Two bosons on a ring with a barrier

Two bosons (ħ = m = 1) move in the continuum on a ring of circumference 4, with −2 ≤ x ≤ 2, in the potential v(x) = 2χ[−0.5, 0.5], where χ is 1 on its interval and 0 elsewhere. They have the Gaussian repulsion w(r) = 0.5 exp(−r²) along the chord r = (4/π)|sin(πΔx/4)|. E is the lowest level without flux. What does a flux Φ of half a quantum do?

Bounds, including those on w and one-particle levels, are rounded outwards (lower ones down, upper ones up). Tabulated gaps come from the printed numbers.

The lowest one-particle levels are:
Φ | orbital | free wavenumber | energy to first order in v | certified at least
0 | 1 | 0 | 0 + 0.500 | 0.261
0 | 2, 3 | ±(1/2)π | 1.234 + 0.500 ± 0.318 | 1.382, 2.114
½ | 1, 2 | ±(1/4)π | 0.308 + 0.500 ± 0.450 | 0.347, 0.997
Dropping w gives E ≥ 2 × 0.261 = 0.522, and w ≥ w(4/π) ≥ 0.098 raises that to 0.620.

A preliminary trial state gives E ≤ 0.81. Bazley's inequality w ≥ P[P(w + c)⁻¹P]⁻¹P − c holds for any projection P and shift c > 0. If P keeps the orbital products with energy under the cutoff 0.81 + c, all others stay at or above 0.81, and a finite matrix gives the bound. For the orbitals (1,1) alone, ⟨w⟩ ≈ 0.294 would become 1/0.5610 − 1.5 ≈ 0.283 at c = 1.5. The cutoff 2.31 keeps (1,1) and (1,2), where 1/(w + 1.5) ≈ [[0.561, 0], [0, 0.539]]. From unrounded entries and orbital energies, H becomes [[0.8046, 0], [0, 1.9995]], which gives 0.804. The final trial state's main configurations in the first eight orbitals have these uncertified weights.
orbitals | energy | in that matrix's lowest state | in the final trial state
(1,1) | 2 × 0.261 = 0.522 | 1.0000 | 0.9964
(2,2) | 2 × 1.382 = 2.764 | left out | 0.0020
(1,3) | 0.261 + 2.114 = 2.375 | left out | 0.0013
(3,3) | 2 × 2.114 = 4.228 | left out | 0.0003
all others | – | under 0.0005 | under 0.0005

Rayleigh–Ritz gives upper bounds, and gaps are relative to w's effect, 0.286.
c | cutoff | states | lower | upper | gap | time
1.5 | 2.31 | 2 | 0.804 | 0.816 | 4.2% | 20 ms
3 | 3.81 | 5 | 0.8073 | 0.8092 | 0.66% | 20 ms
10 | 10.81 | 13 | 0.807716 | 0.807767 | 0.018% | 20 ms
30 | 30.81 | 38 | 0.807718 | 0.807747 | 0.010% | 30 ms
At the fixed cutoff 10.81, c = 0.5 gives 0.807438, c = 5 gives 0.807695, c = 10 gives 0.807716 and c = 11 gives only the omitted states' 10.81 − 11 = −0.19. Altogether 0.807718 ≤ E ≤ 0.807747. Even without w, the enclosures of the orbital energies would leave a gap of 2.5×10⁻⁵.

The same method encloses the other state.
state | bound without w | main orbitals and weight | lower | upper | minus E
lowest level at Φ = ½ | 0.694 | (1,1), over 99% | 1.005548 | 1.005564 | [0.197801, 0.197846]
The flux raises the ground state by between 0.197801 and 0.197846.

Other repulsions give:
w | ground state at Φ = 0 | at Φ = ½ | shift
0.05 exp(−r²) | [0.55135, 0.55138] | [0.72766, 0.72768] | [0.17628, 0.17633]
0.125 exp(−r²) | [0.59499, 0.59502] | [0.77488, 0.77490] | [0.17986, 0.17991]
0.25 exp(−r²) | [0.66691, 0.66694] | [0.85279, 0.85282] | [0.18585, 0.18591]
0.75 exp(−r²) | [0.94443, 0.94447] | [1.15401, 1.15404] | [0.20954, 0.20961]